The equation of state of the Hubbard model with correlated hopping on the triangular tube

Spin-½ electrons move on an infinite one-dimensional lattice with sites A, B and C in each cell. Each cell's bonds, with the far end's cell offset in brackets, are of two types:
  α (legs): A–A(1), B–B(1), C–C(1), with t = 1, κ = −0.5
  β (rungs): A–B, A–C, B–C, with t = 1.5, κ = −0.75
Each site has four bonds.

  H = Σ_bonds [−t T_ij + κ(X_ij + X_ji)] + Σ_sites U d_i,

with T_ij = Σ_σ (c†_iσ c_jσ + h.c.), n_i = n_i↑ + n_i↓, d_i = n_i↑ n_i↓ and X_ij = Σ_σ (c†_iσ c_jσ + h.c.) n_i,−σ. Here U = 3. Let e(n) be the ground-state energy per site at n electrons per site. What do bounds on it prove about the chemical potential, the charge gap at n = 4/3 and phase separation?

Bounds are rounded outwards (lower ones down, upper ones up), the lines' intercepts down and trial values Φ up. Percentages come from the printed numbers.

Lower bounds come from Anderson's argument. In a symmetry-averaged state equivalent terms have equal means, so one cell of H − μ Σ n_i has the same mean as any cluster operator h with the same total coefficient for each type of term. That mean is at least the lowest level of h over all particle numbers. All sites are equivalent. The coefficients are optimized on the sites A0 B0 C0 A1, and then on A0 B0 C0 A1 B1 C1 A2 B2, there with T_ij and S_i·S_j allowed on further pairs (S_i the spin at i), in 11 s a point. Sites are named by position, so B1 is site B of cell 1. Upper bounds are from matrix-product states of bond dimension up to 56. The gap between the two is given relative to the energy that the upper bound gains over uncorrelated sites, filled at random so as to minimize just the on-site terms.

At n = 4/3, with sites numbered from 1 as listed, the coefficients on four sites, at μ = 6.17, round to
  h = −3 T_14 − 1.7(T_12 + T_13)/2 − 2.8 T_23 − 1.29 X_14 − 1.71 X_41 − 5.71(X_12 + X_13)/2 + 0.48(X_21 + X_31)/2 + 0.73(X_23 + X_32)/2 + 3.63 d_1 + 3.31(d_2 + d_3)/2 + 2.06 d_4 − 6.65 n_1 − 7.32(n_2 + n_3)/2 − 4.54 n_4.
With 0, 1, 2, … electrons the lowest levels are about 0.00, −9.14, −21.98, −27.71, −32.73, −32.802, −32.802, −32.74, −28.02. The proved minimum gives e ≥ [−32.8025 + 6.17 × 4]/3 ≥ −2.708.

The table's other lower bounds, including all those on 8 sites, come from separate certificates that are not shown. Unless stated otherwise, what follows uses the better lower bound in each row. Each certificate holds at every density, as a line of slope μ below e(n).
n | lower bound, 4 sites | lower bound, 8 sites | upper bound | uncorrelated sites | gap | the better bound's line
1/6 | −0.980 | −0.910 | −0.855 | 0 | 6.4% | −0.001 − 5.455n
1/3 | −1.959 | −1.688 | −1.584 | 0 | 6.6% | −0.477 − 3.633n
2/3 | −3.259 | −2.363 | −2.356 | 0 | 0.30% | −1.669 − 1.041n
1 | −3.575 | −2.584 | −2.431 | 0 | 6.3% | −2.209 − 0.375n
4/3 | −2.708 | −2.056 | −1.849 | 1.000 | 7.3% | −6.772 + 3.537n
5/3 | −0.334 | −0.153 | 0.008 | 2.000 | 8.1% | −13.838 + 8.211n
11/6 | 1.333 | 1.333 | 1.391 | 2.500 | 5.2% | −17.001 + 10n
Exactly, e(0) = 0 and e(2) = 3.

Since e is convex, its slopes on either side of n lie between those of any chords to a lower and a higher density. The best chords give:
  n = 1/6: μ ≥ (−0.910 − 0)/(1/6) ≥ −5.46 and μ ≤ (−1.584 + 0.910)/(1/6) ≤ −4.04
  n = 1/3: μ ≥ (−1.688 + 0.855)/(1/6) ≥ −5.00 and μ ≤ (−2.356 + 1.688)/(1/3) ≤ −2.00
  n = 2/3: μ ≥ (−2.363 + 1.584)/(1/3) ≥ −2.34 and μ ≤ (−2.431 + 2.363)/(1/3) ≤ −0.20
  n = 1: μ ≥ (−2.584 + 2.356)/(1/3) ≥ −0.69 and μ ≤ (−1.849 + 2.584)/(1/3) ≤ 2.21
  n = 4/3: μ ≥ (−2.056 + 2.431)/(1/3) ≥ 1.12 and μ ≤ (0.008 + 2.056)/(1/3) ≤ 6.20
  n = 5/3: μ ≥ (−0.153 + 1.849)/(1/3) ≥ 5.08 and μ ≤ (1.391 + 0.153)/(1/6) ≤ 9.27
  n = 11/6: μ ≥ (1.333 − 0.008)/(1/6) ≥ 7.95 and μ ≤ (3 − 1.333)/(1/6) ≤ 10.01
The charge gap at n = 4/3, the jump of the slope, is at most 6.20 − 1.12 = 5.08. Chords cannot show that it is positive.

If two densities coexist, e is linear between them. That rules out these pairs, and any that enclose them:
  0 and 1/3: mixed with weights 1/2 and 1/2, they have energy at least −0.844, but e(1/6) ≤ −0.855;
  1/6 and 2/3: mixed with weights 2/3 and 1/3, they have energy at least −1.395, but e(1/3) ≤ −1.584;
  1/3 and 1: mixed with weights 1/2 and 1/2, they have energy at least −2.136, but e(2/3) ≤ −2.356;
  2/3 and 4/3: mixed with weights 1/2 and 1/2, they have energy at least −2.210, but e(1) ≤ −2.431;
  1 and 5/3: mixed with weights 1/2 and 1/2, they have energy at least −1.369, but e(4/3) ≤ −1.849;
  4/3 and 11/6: mixed with weights 1/3 and 2/3, they have energy at least 0.203, but e(5/3) ≤ 0.008;
  5/3 and 2: mixed with weights 1/2 and 1/2, they have energy at least 1.423, but e(11/6) ≤ 1.391.

At a given μ the density minimizes e − μn. A line a + sn and a trial value Φ of e − μn then require a + (s − μ)n ≤ Φ.
  At μ = −2.5 the state with n = 1/3 reaches −0.750, so n ≥ (−0.750 + 0.001)/(−5.455 + 2.5) ≥ 0.25 and n ≤ (−0.750 + 1.669)/(−1.041 + 2.5) ≤ 0.63.
  At μ = 0.5 the state with n = 1 reaches −2.931, so n ≥ (−2.931 + 2.209)/(−0.375 − 0.5) ≥ 0.82 and n ≤ (−2.931 + 6.772)/(3.537 − 0.5) ≤ 1.27.
  At μ = 4 the state with n = 4/3 reaches −7.182, so n ≥ (−7.182 + 2.209)/(−0.375 − 4) ≥ 1.13 and n ≤ (−7.182 + 13.838)/(8.211 − 4) ≤ 1.59.
  At μ = 7 the state with n = 5/3 reaches −11.658, so n ≥ (−11.658 + 6.772)/(3.537 − 7) ≥ 1.41 and n ≤ (−11.658 + 17.001)/(10 − 7) ≤ 1.79.